Ground state of 9 particles with the Yukawa repulsion exp(−3r)/r in a 2D harmonic trap

9 identical classical particles move in 2 dimensions, each with the energy U = ρ²/2 at distance ρ from the centre. Each of the 36 pairs adds v = exp(−3r)/r, with r the straight-line distance. Enclose the lowest energy E₀ over all configurations.

Bounds, including the cost of any other n, are rounded outwards (lower ones down, upper ones up). Gaps come from the printed bounds.

The tangent in r² at r = 1.12 gives v ≥ 0.098623 − 0.053899r² (rounded outwards). As Σ_pairs r² ≤ 9 Σρ², each particle is left with U − 0.485091ρ² ≥ 0, and E₀ ≥ 3.55. A regular 9-gon at ρ = 0.92 has the distances 0.629, 1.183, 1.593, 1.812. Unrounded, they give v = 0.2405, 0.02433, 0.005267, 0.002404, with U = 0.4232, so E₀ ≤ 6.262.

The best of 600 numerical descents (one mirror line), with its particles grouped by ρ, and with distances and energies from the unrounded positions:
particles | ρ | azimuths φ (°) | nearest r | ΣU | Σv within
2 | 0.32 to 0.34 | 78 258 | 0.657 | 0.10790 | 0.21239
7 | 0.87 to 1.06 | 0 51 105 155 206 258 309 | 0.74 to 0.79 | 3.32682 | 0.71927
Pairs between rows add 1.00514. The total, verified and rounded up, gives E₀ ≤ 5.3716.

Let K(x, x′) = Σ_m K_m(ρ, ρ′) cos m(φ − φ′). If each K_m is a positive semidefinite form in a few functions of ρ, then Σ_ij K, with i = j included, is a sum of squares. Subtracting it and sharing the one-body terms among the pairs gives E₀ ≥ 36 min [v − 2K(x, x′) + W(x) + W(x′)] with W = [U − K(x, x)]/8. With functions adapted to the trial configuration above, a semidefinite program picks K at sampled positions, and the minimum is then bounded rigorously on small cells, and far out by the growth of U. Its dual, the relaxed optimum, is a pair distribution that no configuration need have. The table gives its (uncertified) particle count and mean ρ in zones cut midway between the rows above. Gaps are relative to 9a|v′(a)| = 4.03, with a = 0.756 the median nearest distance.
functions for m = 0, 1, … | relaxed optimum | lower bound | gap | seconds
3 1 1 | 5.18 at 0.48, 3.82 at 1 | 4.03 | 33% | 4.4
3 2 1 1 1 | 2.41 at 0.58, 6.59 at 0.84 | 4.687 | 17% | 4.7
4 3 2 2 2 1 1 | 1.84 at 0.27, 7.16 at 0.95 | 5.2735 | 2.4% | 5.7
6 4 4 3 3 2 2 2 1 1 | 1.92 at 0.32, 7.08 at 0.97 | 5.3642 | 0.18% | 7.6
8 6 5 5 5 4 4 3 3 2 2 2 1 1 | 1.99 at 0.33, 7.01 at 0.97 | 5.3690 | 0.065% | 7.6

A harmonic costs nothing on a thin ring where its own sum vanishes. On the trial's largest row, the unrounded angles give Σ_ij cos m(φ − φ′) = 0.0006, 0.01, 0.01, 0.01, 0.07, 0.02, 48.59, 0.05, 0.24, 0.09, 0.09, 0.35, 0.05 for m = 1 to 13. Of the best kernel's gap of 0.0026 (with shares from unrounded values), 18% is the trial's Σ_ij K, led by m = 4 (10%) and m = 1 (3%). Passing from sampled positions to whole cells loses 55%, and the rest is pairs above the minimum.

The number n of particles with ρ < 0.625 is 2 in the trial and 1.99 in the best kernel's relaxed optimum. Once n is fixed, pairs with two, one or no particles there can have separate minima. For n = 2 a new kernel gives 1 × 0.15137 + 14 × 0.1494088 + 21 × 0.1488776 ≥ 5.3695. One more kernel is made for n = 0 to 1 together and one for n = 3 to 9 together (25 s in all), and each n takes the best bound from any kernel, the earlier ones included:
n | E, at least
0 | 5.5152
1 | 5.4168
2 | 5.3695
3 | 5.3997
4 | 5.4463
5 to 9 | 5.4904
Every ground state thus has n = 2, and any other n costs at least 0.028 more. In all, 5.3695 ≤ E₀ ≤ 5.3716, a gap of 0.052% against the tangent's 45%.